Charge transfer with three strictly correlated electrons on 8 sites of a simple cubic lattice

A finite lattice model has three electrons, at most two per site. The sites are A (0,0,0), B (1,0,0), C (5,1,0), D (5,1,1), E (5,2,1), F (4,0,2), G (4,1,2), H (5,1,2). The Coulomb pair energy 60/r is rounded to w = 60, 42, 35, 30, 27, 24, 17, 16, 15, 14, 13, 13, 12, 12, 11 at squared distances r² = 1, 2, 3, 4, 5, 6, 13, 14, 17, 18, 20, 21, 26, 27, 30. A pair on one site has w = 90. For 0 ≤ x ≤ 0.75 the mean occupations are ρ = A 0.5, B 0.5, C 0.15, D x, E 0.4, F 0.3, G 0.4, H 0.75 − x. A plan is a mixture of configurations (lists of occupied sites) with these means, and V(x) is the least mean repulsion of any plan.

The pair energies are
   A  B  C  D  E  F  G  H
A 90 60 12 12 11 13 13 11
B    90 15 14 13 17 16 13
C       90 60 42 24 27 30
D          90 60 35 42 60
E             90 24 35 42
F                90 60 42
G                   90 60
H                      90

Lower bounds. For a potential u on the sites, let c be the least of repulsion minus summed u over the 112 configurations. Averaging over a plan gives V(x) ≥ c + Σ u_i ρ_i(x), a line of slope u_D − u_H. Each u below is optimal at the stated x, and a configuration that attains c is in brackets.
1. At x = 0, u = (13, 18, 0, 18, 10, 13, 31, 35) has c = 53 − 48 = 5 (ACH) and Σuρ = 62.05 − 17x, so V ≥ 67.05 − 17x.
2. At x = 0.75, u = (10, 15, 17, 34, 22, 0, 7, 10) has c = 65 − 49 = 16 (ACE) and Σuρ = 34.15 + 24x, so V ≥ 50.15 + 24x.
3. Lines 1 and 2 cross at x ≈ 0.41, where u = (10, 15, 0, 22, 10, 13, 20, 28) has c = 53 − 38 = 15 (ACH) and Σuρ = 49.4 − 6x, so V ≥ 64.4 − 6x.
4. Lines 1 and 3 cross at x ≈ 0.24, where u = (13, 18, 0, 18, 10, 13, 24, 28) has c = 53 − 41 = 12 (ACH) and Σuρ = 54 − 10x, so V ≥ 66 − 10x.
5. Lines 2 and 3 cross at x ≈ 0.48, where u = (7, 12, 12, 34, 22, 0, 7, 15) has c = 53 − 34 = 19 (ACH) and Σuρ = 34.15 + 19x, so V ≥ 53.15 + 19x.

Upper bounds. At both ends, and wherever the highest line changes, a plan attains it:
x = 0: 0.3 AFH + 0.2 BEG + 0.15 AGH + 0.15 BCH + 0.15 BEH + 0.05 AEG costs 0.3·66 + 0.2·64 + 0.15·84 + 0.15·58 + 0.15·68 + 0.05·59 = 67.05.
Lines 1 and 4, x = 1.05/7 = 0.15: 0.3 AFH + 0.2 AEG + 0.15 BCH + 0.15 BDG + 0.15 BEH + 0.05 BEG costs 0.3·66 + 0.2·59 + 0.15·58 + 0.15·72 + 0.15·68 + 0.05·64 = 64.5.
Lines 4 and 3, x = 1.6/4 = 0.4: 0.25 AEF + 0.2 ADG + 0.2 BDG + 0.15 BCH + 0.15 BEH + 0.05 AFH costs 0.25·48 + 0.2·67 + 0.2·72 + 0.15·58 + 0.15·68 + 0.05·66 = 62.
Lines 3 and 5, x = 11.25/25 = 0.45: 0.25 AEF + 0.2 ADG + 0.2 BDG + 0.15 BCH + 0.15 BEH + 0.05 ADF costs 0.25·48 + 0.2·67 + 0.2·72 + 0.15·58 + 0.15·68 + 0.05·60 = 61.7.
Lines 5 and 2, x = 3/5 = 0.6: 0.25 AEF + 0.2 ADG + 0.2 BDG + 0.15 BCH + 0.15 BDE + 0.05 ADF costs 0.25·48 + 0.2·67 + 0.2·72 + 0.15·58 + 0.15·87 + 0.05·60 = 64.55.
x = 0.75: 0.2 ADF + 0.2 ADG + 0.2 BDG + 0.15 BCE + 0.15 BDE + 0.1 AEF costs 0.2·60 + 0.2·67 + 0.2·72 + 0.15·70 + 0.15·87 + 0.1·48 = 68.15.
Mixing neighbouring plans attains it in between, so V is exact throughout. Its greatest sag below its end-to-end chord is 6.01, and relative to that the largest gap was 31% with 2 lines, 11% with 3 and 10% with 4.

At a kink two potentials are optimal, so their difference stops a combination of counts n from fluctuating:
x | slope | in every optimal plan
0.15 | −17 → −10 | n(GH) = 1
0.4 | −10 → −6 | 4n(D) − 3n(AB) − 4n(G) = −3
0.45 | −6 → 19 | 5n(CDE) + 2n(AB) = 7
0.6 | 19 → 24 | 5n(C) + 3n(AB) − 5n(H) = 3
For any bias b between −6 and 19, V(x) − bx is least at x = 0.45.